A quantum dot of 18 unit cubes in three layers

Layer 1:
· · A · · ·
· · · B · ·
C · · · · ·

Layer 2:
· · D E F G
· · H I J ·
K L M N O ·

Layer 3:
· · · P · ·
· · · Q · ·
· R · · · ·

Layers are stacked along z, with x to the right and y up the page. Bound the lowest eigenvalue λ of the continuum −∇² in the union of A to R, with ψ = 0 on its surface. Which shared faces matter most to the lower bound?

Bounds are rounded outwards (lower ones down, upper ones up). Gaps and losses come from the printed bounds.

Enlarging the dot lowers λ, so the enclosing 6×3×3 box gives λ ≥ π²(1/36 + 1/9 + 1/9) ≥ 2.467. The ball of the same volume 18, with a radius just under 1.6258, lies lower too (Faber–Krahn), so λ ≥ π²/1.6258² ≥ 3.733. Along a wall-to-wall chord of length ℓ, the kinetic energy is at least π²/ℓ² per unit probability. Summed over the axis-parallel chords through a point, 1/ℓ² is 1/9 + 1/9 + 1/9 = 1/3 in I; 1/16 + 1/9 + 1/4 = 61/144 in D and E; 1/25 + 1/9 + 1 = 259/225 in M, N and O; 1/16 + 1/9 + 1 = 169/144 in F; 1/9 + 1/9 + 1 = 11/9 in H and J; 1/25 + 1/4 + 1 = 129/100 in K and L; and no less in A, B, C, G, P, Q and R. So λ ≥ π²/3 ≥ 3.289.

A plane section, which costs at least its own lowest level (certified separately), can replace two of the chords. Each cube then pays for its section and for the chord normal to it.

normal | sections and their lower bounds | a cheapest cube | λ ≥
x | BEINPQ 4.31; ADHM 9.35; FJO 10.96; CK, LR 12.33; G 19.73 | N: 4.31 + π²/25 | 4.70
y | BHIJQ 6.55; CKLMNOR 7.64; ADEFGP 7.65 | H: 6.55 + π²/9 | 7.64
z | DEFGHIJKLMNO 2.14; PQ 12.33; A, B, C, R 19.73 | I: 2.14 + π²/9 | 3.23

The inscribed 3×3×1 box DEFHIJMNO gives λ ≤ 11π²/9 ≤ 12.07. A better trial state mixes the normalized ground states of three boxes, each extended by zero: u₁ on DEFHIJMNO (3×3×1, level 12.07), u₂ on EIPQ (1×2×2, level 14.81) and u₃ on BIQ (1×1×3, level 20.84). Where they overlap, (∫uᵢuⱼ, ∫∇uᵢ·∇uⱼ) is (0.348, 1.63) for u₁u₂; (0.367, 1.21) for u₁u₃; (0.486, 6.54) for u₂u₃. These are rounded to the safe side, and ψ = 5u₁ + 2u₂ + u₃ has ∫ψ² ≥ 42.574 and ∫|∇ψ|² ≤ 452.69, so λ ≤ 10.64.

Hersch's method gives each shared face its own number p, and adds p∫ψ² over that face to the energy on one side and −p∫ψ² on the other, which changes nothing in total. Each cube then separates into intervals with these Robin coefficients at their ends (∞ at walls), and λ is at least the lowest cube's level. The table gives each interval's two coefficients and its ground state, with rounded constants and coordinates measured within the cube, and adds up the exact levels, each rounded down.

cube | x ends: ground state | y | z | level ≥
A | (∞, ∞): sin(πx) | (∞, ∞): sin(πy) | (∞, −3.4): sinh(3.39z) | 9.86 + 9.86 − 11.51 = 8.21
B | (∞, ∞): sin(πx) | (∞, ∞): sin(πy) | (∞, −3.4): sinh(3.39z) | 9.86 + 9.86 − 11.51 = 8.21
C | (∞, ∞): sin(πx) | (∞, ∞): sin(πy) | (∞, −3.4): sinh(3.39z) | 9.86 + 9.86 − 11.51 = 8.21
D | (∞, −1.1): sinh(0.553x) | (0, ∞): cos(πy/2) | (3.4, ∞): sin(2.51(1−z)) | −0.31 + 2.46 + 6.28 = 8.43
E | (1.1, 1.7): cos(1.49x − 0.64) | (−0.6, ∞): sin(1.05(1−y)) | (∞, 1.9): sin(2.27z) | 2.21 + 1.10 + 5.14 = 8.45
F | (−1.7, 3.4): sinh(1.66(1−x) + 0.53) | (−0.6, ∞): sin(1.05(1−y)) | (∞, ∞): sin(πz) | −2.75 + 1.10 + 9.86 = 8.21
G | (−3.4, ∞): sinh(3.39(1−x)) | (∞, ∞): sin(πy) | (∞, ∞): sin(πz) | −11.51 + 9.86 + 9.86 = 8.21
H | (∞, −1.7): sinh(1.55x) | (1.2, 0): cos(0.918(1−y)) | (∞, ∞): sin(πz) | −2.42 + 0.84 + 9.86 = 8.28
I | (1.7, 1.9): cos(1.65x − 0.80) | (1.9, 0.6): cos(1.36y − 0.95) | (3.4, 2.2): sin(1.91z + 0.51) | 2.73 + 1.85 + 3.66 = 8.24
J | (−1.9, ∞): sinh(1.80(1−x)) | (1.4, 0.6): cos(1.27y − 0.83) | (∞, ∞): sin(πz) | −3.24 + 1.62 + 9.86 = 8.24
K | (∞, −2.8): sinh(2.78x) | (∞, ∞): sin(πy) | (3.4, ∞): sin(2.51(1−z)) | −7.72 + 9.86 + 6.28 = 8.42
L | (2.8, −2.8): exp(2.8x) | (∞, ∞): sin(πy) | (∞, 3.4): sin(2.51z) | −7.84 + 9.86 + 6.28 = 8.30
M | (2.8, −1.1): sinh(0.948x + 0.35) | (∞, −1.2): sinh(0.790y) | (∞, ∞): sin(πz) | −0.90 − 0.63 + 9.86 = 8.33
N | (1.1, 1.1): cos(1.36x − 0.68) | (∞, −1.9): sinh(1.80y) | (∞, ∞): sin(πz) | 1.84 − 3.24 + 9.86 = 8.46
O | (−1.1, ∞): sinh(0.553(1−x)) | (∞, −1.4): sinh(1.14y) | (∞, ∞): sin(πz) | −0.31 − 1.31 + 9.86 = 8.24
P | (∞, ∞): sin(πx) | (−0.4, ∞): sin(1.26(1−y)) | (−1.9, ∞): sinh(1.80(1−z)) | 9.86 + 1.59 − 3.24 = 8.21
Q | (∞, ∞): sin(πx) | (∞, 0.4): sin(1.79y) | (−2.2, ∞): sinh(2.14(1−z)) | 9.86 + 3.20 − 4.58 = 8.48
R | (∞, ∞): sin(πx) | (∞, ∞): sin(πy) | (−3.4, ∞): sinh(3.39(1−z)) | 9.86 + 9.86 − 11.51 = 8.21

Hence λ ≥ 8.21, set by A, B, C, F, G, P and R, which beats the planes' 7.64. Subdividing tightens this. Each row below uses the optimal p on its grid for the lower bound, and Rayleigh–Ritz with piecewise triquadratic functions for the upper one. Graded parts grow as 1:3:5 from both ends.

parts per side | numbers p | functions | lower | upper | gap/upper | time
1 | 22 | 45 | 8.32 | 9.53 | 13% | 10 ms
2 equal | 304 | 699 | 8.45 | 9.39 | 10% | 50 ms
4 equal | 2944 | 7287 | 8.80 | 9.28 | 5.2% | 0.7 s
4 graded | 2944 | 7287 | 8.94 | 9.25 | 3.4% | 1.0 s
6 graded | 10512 | 26675 | 9.06 | 9.23 | 1.8% | 7.3 s

The undivided cubes give 8.325 with optimal p. Here one face at a time is held at p = 0, a plain Neumann cut, and the others are re-optimized.

face | size of its best p | λ ≥ | loss
B–I | 3.39 | 7.052 | 1.273
I–Q | 2.23 | 7.262 | 1.063
I–J | 1.85 | 7.531 | 0.794
H–I | 1.70 | 7.571 | 0.754
I–N | 1.96 | 7.636 | 0.689
E–P | 1.89 | 7.786 | 0.539
E–I | 0.66 | 8.043 | 0.282
A–D | 3.39 | 8.070 | 0.255
E–F | 1.74 | 8.075 | 0.250
D–E | 1.11 | 8.148 | 0.177
J–O | 1.33 | 8.277 | 0.048
H–M | 1.16 | 8.283 | 0.042
M–N | 1.15 | 8.290 | 0.035
N–O | 1.16 | 8.291 | 0.034

No other face costs more than the last row.